Four estimates tested against bounds for two electrons on two triangles that share a side

The bonds ⟨ij⟩ are 1–2, 1–3, 2–3, 2–4, 3–4. An up and a down electron hop with amplitude −t, and have energy U on the same site and V on bonded sites. On which side of the lowest eigenvalue E₀ do the usual estimates from three moments of a state φ fall?
  (a) t = 1; U = 6; V = −1; φ is built from a configuration of lowest energy
  (b) t = 1; U = 3; V = 0; φ is built from a configuration of lowest energy
  (c) t = 2; U = −8; V = 1; φ is built from a configuration of lowest energy

Bounds are rounded outwards (lower ones down, upper ones up), while estimates and Ritz values are rounded to the nearest. Percentages come from the rounded numbers as printed.

(a) Let ψ depend on the particles' sites, in the order named. No off-diagonal element is positive, so by Perron–Frobenius some ground state is nonnegative and has every symmetry. Up to the site permutations (1 4) and (2 3), and exchanging the electrons, the amplitudes (with their weights) are ψ₁ on [1,1] (2), ψ₂ on [1,2] (8), ψ₃ on [1,4] (2), ψ₄ on [2,2] (2), ψ₅ on [2,3] (2). The weight w counts the configurations that share an amplitude. H is symmetric for the squared norm Σ wψ², and ⟨H⟩ = Σ wψ(Hψ)/Σ wψ². On the amplitudes, H acts as
  (Hψ)₁ = 6ψ₁ − 4ψ₂
  (Hψ)₂ = −ψ₁ − 2ψ₂ − ψ₃ − ψ₄ − ψ₅
  (Hψ)₃ = −4ψ₂
  (Hψ)₄ = −4ψ₂ + 6ψ₄ − 2ψ₅
  (Hψ)₅ = −4ψ₂ − 2ψ₄ − ψ₅

φ = (0, 1, 0, 0, 0) has Hφ = (−4, −2, −4, −4, −4) and H²φ = (−16, 20, 8, −8, 20). Its means of H, H² and H³ are −16/8, 160/8, −352/8, so its energy is η = −2, with variance σ² = 16 and third central moment κ = 60. In the span of φ and Hφ, the Ritz values are η + y ± √(y² + σ²) with y = κ/(2σ²), here −1/8 ± √(225/64 + 16) ≈ −4.543, 4.293, and φ's squared overlap with the lower state is p = [1 + y/√(y² + σ²)]/2 ≈ 0.712.

For any positive ψ, the lowest level is a weighted average of the entry-by-entry ratios Hψ/ψ, as the overlap of ψ with that nonnegative ground state shows. So the least ratio is a lower bound (Barta), while ⟨H⟩ is an upper bound. ψ = (13, 35, 28, 21, 45) gives Hψ = (−62, −177, −140, −104, −227), with ratios of about −4.77, −5.06, −5, −4.95, −5.04. The least gives E₀ ≥ −177/35 ≥ −5.0572, and ⟨H⟩ = (−1612 − 49560 − 7840 − 4368 − 20430)/(338 + 9800 + 1568 + 882 + 4050) ≤ −5.0372.

Hence −5.0572 ≤ E₀ ≤ −5.0372, a gap of 0.50% of the trial energy's depth below the best unsymmetrized configuration (at −1). Numerically (uncertified) E₀ ≈ −5.0375, so the lower bound has 99% of the slack.

Set against that enclosure, the estimates from φ (with the Ritz values and p unrounded) are
  Weinstein, η − σ: −6.000, below E₀
  Temple, η − σ²/(β − η) with the upper Ritz value for β: −4.543, above E₀
  Davidson, which multiplies the lower Ritz value's gain on η by 2 − p: −5.274, below E₀
  connected moments, η − σ⁴/κ: −6.267, below E₀
Temple's formula has returned the lower Ritz value, an upper bound: it needs a β that is at most the second level.

(b) Now
  (Hψ)₁ = 3ψ₁ − 4ψ₂
  (Hψ)₂ = −ψ₁ − ψ₂ − ψ₃ − ψ₄ − ψ₅
  (Hψ)₃ = −4ψ₂
  (Hψ)₄ = −4ψ₂ + 3ψ₄ − 2ψ₅
  (Hψ)₅ = −4ψ₂ − 2ψ₄

φ = (0, 1, 0, 0, 0) has Hφ = (−4, −1, −4, −4, −4) and H²φ = (−8, 17, 4, 0, 12). Its means of H, H² and H³ are −8/8, 136/8, −200/8, so η = −1, with σ² = 16 and κ = 24. The Ritz values are −1/4 ± √(9/16 + 16) ≈ −4.320, 3.820, and p ≈ 0.592.

ψ = (24, 45, 40, 39, 57) gives Hψ = (−108, −205, −180, −177, −258), with ratios of about −4.5, −4.56, −4.5, −4.54, −4.53. The least gives E₀ ≥ −41/9 ≥ −4.5556, and ⟨H⟩ = (−5184 − 73800 − 14400 − 13806 − 29412)/(1152 + 16200 + 3200 + 3042 + 6498) ≤ −4.5394.

Hence −4.5556 ≤ E₀ ≤ −4.5394, a gap of 0.36% of the trial energy's depth below the best unsymmetrized configuration (at 0). Numerically E₀ ≈ −4.5395, so the lower bound has over 99% of the slack.

Set against that enclosure, the estimates from φ (with the Ritz values and p unrounded) are
  Weinstein: −5.000, below E₀
  Temple: −4.320, above E₀
  Davidson: −5.674, below E₀
  connected moments: −11.667, below E₀

(c) Now
  (Hψ)₁ = −8ψ₁ − 8ψ₂
  (Hψ)₂ = −2ψ₁ − ψ₂ − 2ψ₃ − 2ψ₄ − 2ψ₅
  (Hψ)₃ = −8ψ₂
  (Hψ)₄ = −8ψ₂ − 8ψ₄ − 4ψ₅
  (Hψ)₅ = −8ψ₂ − 4ψ₄ + ψ₅

φ = (1, 0, 0, 0, 0) has Hφ = (−8, −2, 0, 0, 0) and H²φ = (80, 18, 16, 16, 16). Its means of H, H² and H³ are −16/2, 160/2, −1568/2, so η = −8, with σ² = 16 and κ = 112. The Ritz values are −9/2 ± √(49/4 + 16) ≈ −9.815, 0.815, and p ≈ 0.829.

ψ = (36, 23, 14, 59, 30) gives Hψ = (−472, −301, −184, −776, −390), with ratios of about −13.11, −13.09, −13.14, −13.15, −13. The least gives E₀ ≥ −776/59 ≥ −13.1526, and ⟨H⟩ = (−33984 − 55384 − 5152 − 91568 − 23400)/(2592 + 4232 + 392 + 6962 + 1800) ≤ −13.1110.

Hence −13.1526 ≤ E₀ ≤ −13.1110, a gap of 0.81% of the trial energy's depth below the best unsymmetrized configuration (at −8). Numerically E₀ ≈ −13.1112, so the lower bound has over 99% of the slack.

Set against that enclosure, the estimates from φ (with the Ritz values and p unrounded) are
  Weinstein: −12.000, above E₀
  Temple: −9.815, above E₀
  Davidson: −10.125, above E₀
  connected moments: −10.286, above E₀
Weinstein's interval η ± σ always holds some level, but here not the lowest.